Weighted clusters for the spin-1/2 Heisenberg model on the triangle-decorated hyperhoneycomb lattice, J = (1, 0.6, 0.5, 0.5)

Spins 1/2 sit on the infinite hyperhoneycomb lattice with an extra site joined to both ends of every bond. Its 3D cell has ten sites (A1 to A4, B1, B2, C1 to C4), and A4(0,0,1) is A4 shifted by (0,0,1) cells. Each cell's 18 bonds form four symmetry classes:
class 1, J₁ = 1: A1–A4(0,0,1), A2–A3 (original bonds, making dimers)
class 2, J₂ = 0.6: A1–B1, A2–B2, A3–B2, A4–B1(0,0,−1) (making three-site paths)
class 3, J₃ = 0.5: A1–A2, A1–A2(0,1,0), A3–A4, A3–A4(1,0,0) (original bonds, making chains)
class 4, J₄ = 0.5: A1–C1, A1–C2, A2–C1, A2–C2(0,−1,0), A3–C3(1,0,0), A3–C4, A4–C3, A4–C4 (making chains)
H = Σ J Sᵢ·Sⱼ counts each bond once, with ħ = 1. Bound the ground-state energy per site, e.

Bounds are rounded outwards (lower ones down, upper ones up), and a tiny safety margin can shift even round values. Unless stated otherwise, gaps and percentages come from the printed numbers.

Let c₁, c₂, c₃, c₄ be the means of ⟨S·S⟩ over each class. Then e = 0.2 c₁ + 0.24 c₂ + 0.2 c₃ + 0.4 c₄. Adding angular momenta shows c₁ ≥ −3/4 on a bond, c₁ + 2c₂ ≥ −3/4 on a triangle (A1, B1, A4(0,0,1)) and c₃ + 2c₄ ≥ −3/4 on a triangle (A1, A2, C1). Multiplying by 0.08, 0.12 and 0.2 and summing gives e ≥ −0.3000.

Any state bounds e from above. These repeat a unit along the given cell vectors, perhaps with commuting or disjoint gates on top, so that interval arithmetic can evaluate them on the infinite lattice.
optimized unit | repeated by | e ≤
ten unentangled spins | (1,0,0) (0,1,0) (0,0,1) | −0.1339
ten spins with 18 commuting gates exp(−iθSᶻSᶻ), one a bond, in local axes | (1,0,0) (0,1,0) (0,0,1) | −0.2049
one 10-site cluster | (1,0,0) (0,1,0) (0,0,1) | −0.2170
one 10-site cluster joined by two 4-site gates | (1,0,0) (0,1,0) (0,0,1) | −0.2225

For Anderson's cluster bound, spread one cell's total couplings, 2 for c₁, 2.4 for c₂, 2 for c₃ and 4 for c₄, over the matching terms in a cluster, to make an operator W. Averaged over its symmetry copies, ⟨W⟩ = 10e in the ground state, so e ≥ λ/10 for its lowest eigenvalue λ. The weights can be tuned, and other terms added with weights that cancel over equivalent places, since neither changes that average. These are six of 50 clusters tried with tuned weights, each the best trade-off of bound and simplicity in its size range, except V, picked as a weaker contrast:
I, A1 with its six neighbours: A1, B1, A4(0,0,1), C1, C2, A2, A2(0,1,0)
II, A1 with its six neighbours and two further sites: A1, B1, A4(0,0,1), C1, C2, A2, A2(0,1,0), C3(0,0,1), C4(0,0,1)
III, B1 with its two neighbours and eight further sites: B1, A1, A4(0,0,1), C1, C2, C3(0,0,1), C4(0,0,1), A2, A2(0,1,0), A3(0,0,1), A3(−1,0,1)
IV, A1 with its six neighbours and six further sites: A1, B1, A4(0,0,1), C1, C2, A2, A2(0,1,0), C3(0,0,1), C4(0,0,1), A3(0,0,1), A3(−1,0,1), A3, A3(0,1,0)
V, C1 with its two neighbours and ten further sites: C1, A1, A2, B1, B2, A3, A4(0,0,1), C2, C2(0,−1,0), A1(0,−1,0), A2(0,1,0), C1(0,1,0), C1(0,−1,0)
VI, B1 with its two neighbours and twelve further sites: B1, A1, A4(0,0,1), C1, C2, C3(0,0,1), C4(0,0,1), A2, A2(0,1,0), A3(0,0,1), A3(−1,0,1), A3, A2(0,0,1), A3(0,1,0), A2(−1,0,1)

The table has certified lower bounds on e, with the number of free weights in brackets. The gap is from a row's best bound to the best trial state's energy, relative to that energy's magnitude, 0.2225.
cluster | sites | bonds by class | equal weights | tuned weights | added pair terms | added four-site terms | gap | seconds
I | 7 | 1+2+2+4 | −0.3001 | −0.2402 (2) | none free | none free | 8.0% | <0.1
II | 9 | 1+2+2+6 | −0.2796 | −0.2392 (3) | −0.2387 (6) | −0.2374 (24) | 6.7% | 0.3
III | 11 | 1+2+4+8 | −0.3001 | −0.2366 (1) | none free | none free | 6.3% | 0.2
IV | 13 | 3+2+4+8 | −0.3282 | −0.2359 (6) | −0.2355 (16) | not run | 5.8% | 2
V | 13 | 2+4+3+8 | −0.2845 | −0.2376 (5) | −0.2372 (16) | not run | 6.6% | 4
VI | 15 | 5+2+4+8 | −0.3234 | −0.2357 (2) | −0.2353 (4) | not run | 5.8% | 15
On VI, tuned weights close 87% of the gap from −0.3234 and added pair terms 0.40%. The 11 sites of III beat the 13 of V by 0.0006.

Number the sites of IV from 1 to 13. Each row's terms share its weight evenly.
for | terms | equal weight | mean in a ground state of that W | tuned weight
c₁ | 1–3 | 2/3 | 0.180 | 1.95
c₁ | 6–12, 7–13 | 4/3 | −0.706 | 0.05
c₂ | 1–2 | 1.2 | −0.249 | 1.21
c₂ | 2–3 | 1.2 | −0.679 | 1.19
c₃ | 1–6, 1–7 | 1 | −0.023 | 1.05
c₃ | 3–10, 3–11 | 1 | 0.000 | 0.95
c₄ | 1–4, 1–5 | 1 | −0.432 | 1.55
c₄ | 3–8, 3–9 | 1 | 0.000 | 1.4
c₄ | 4–6, 5–7 | 1 | −0.141 | 0.56
c₄ | 8–11, 9–10 | 1 | −0.750 | 0.49
Equal weights let c₄ be −0.750 on 8–11 but 0.000 on the equivalent 3–8. Tuning gives these two terms the weights 0.25 and 0.70, and both means become −0.298 in a mixture of the tuned W's lowest states. For total Sᶻ = 1/2, 3/2, 5/2, 7/2, 9/2, W's lowest levels are −2.3591, −2.3584, −2.3342, −2.2970, −2.1962, and no other sector goes below the least of them. With these rounded weights, interval Cholesky factorization proves W ≥ −2.3592, so e ≥ −0.2360. The table's −0.2359 comes from a separate certificate, with the weights tuned to seven decimals.

That optimum still tells apart operators that the lattice makes equivalent. Added terms equalize the sets (a), (b) and (c) in turn, each the best of up to four tried, using five of the ten further free weights.
set | added terms | mean just before its turn | weight
(a) | S·S on 1–8, 1–9 | 0.146 | 0.104
(a) | S·S on 3–4, 3–5 | 0.136 | 0.032
(a) | S·S on 4–12, 5–13 | 0.088 | −0.136
(b) | S·S on 6–7 | 0.102 | −0.015
(b) | S·S on 10–11 | 0.200 | 0.015
(c) | S·S on 1–10, 1–11 | 0.022 | 0.035
(c) | S·S on 1–12, 1–13 | 0.003 | −0.088
(c) | S·S on 3–6, 3–7 | 0.022 | 0.053
The ten earlier weights are now 1.978, 0.022, 1.188, 1.212, 0.996, 1.004, 1.482, 1.522, 0.518, 0.478. With this rounding, W ≥ −2.3546, so e ≥ −0.2355, a gain of 0.0005. With unrounded weights, the three steps bring 47%, 32% and 21% of the gain.

The best lower bound is the table's entry for VI with added pair terms, whose certificate isn't printed. So −0.2353 ≤ e ≤ −0.2225, which is 0.0886 to 0.1014 below the unentangled state's −0.1339. Diagonalizing 20 sites with periods (1,1,0) (1,0,−1) (1,−1,0) gives an uncertified −0.2319.
uncertified mean | optimum of cluster VI | best trial state | difference × coefficient in e
c₁ | −0.3931 | −0.3879 | 0.0010
c₂ | −0.1364 | −0.1356 | 0.0002
c₃ | −0.0169 | 0.0411 | 0.0116
c₄ | −0.3014 | −0.3017 | −0.0001
The last column adds up to 0.0127, which differs from cluster VI's gap of 0.0128 owing to rounding.

Retuning cluster IV, without added terms, at other values of J₃ gives these bounds, beside its uncertified means:
J₃ | e ≥ | c₁ | c₂ | c₃ | c₄
−0.1 | −0.2651 | −0.25 | −0.18 | 0.19 | −0.41
0.1 | −0.2506 | −0.28 | −0.17 | 0.17 | −0.40
0.3 | −0.2393 | −0.35 | −0.15 | 0.10 | −0.37
0.7 | −0.2443 | −0.39 | −0.13 | −0.21 | −0.19
0.9 | −0.2675 | −0.30 | −0.15 | −0.34 | −0.12
1.3 | −0.3288 | −0.23 | −0.15 | −0.42 | −0.07
Used as a trial state at another J₃, the original ground state has energy e + (0.4 c₃)(J₃ − 0.5), which can't be below that row's bound. Since e ≤ −0.2225, J₃ = 0.7 gives c₃ ≥ (−0.2443 + 0.2225)/0.08 ≥ −0.273 and J₃ = 0.1 gives c₃ ≤ (−0.2506 + 0.2225)/(−0.16) ≤ 0.176.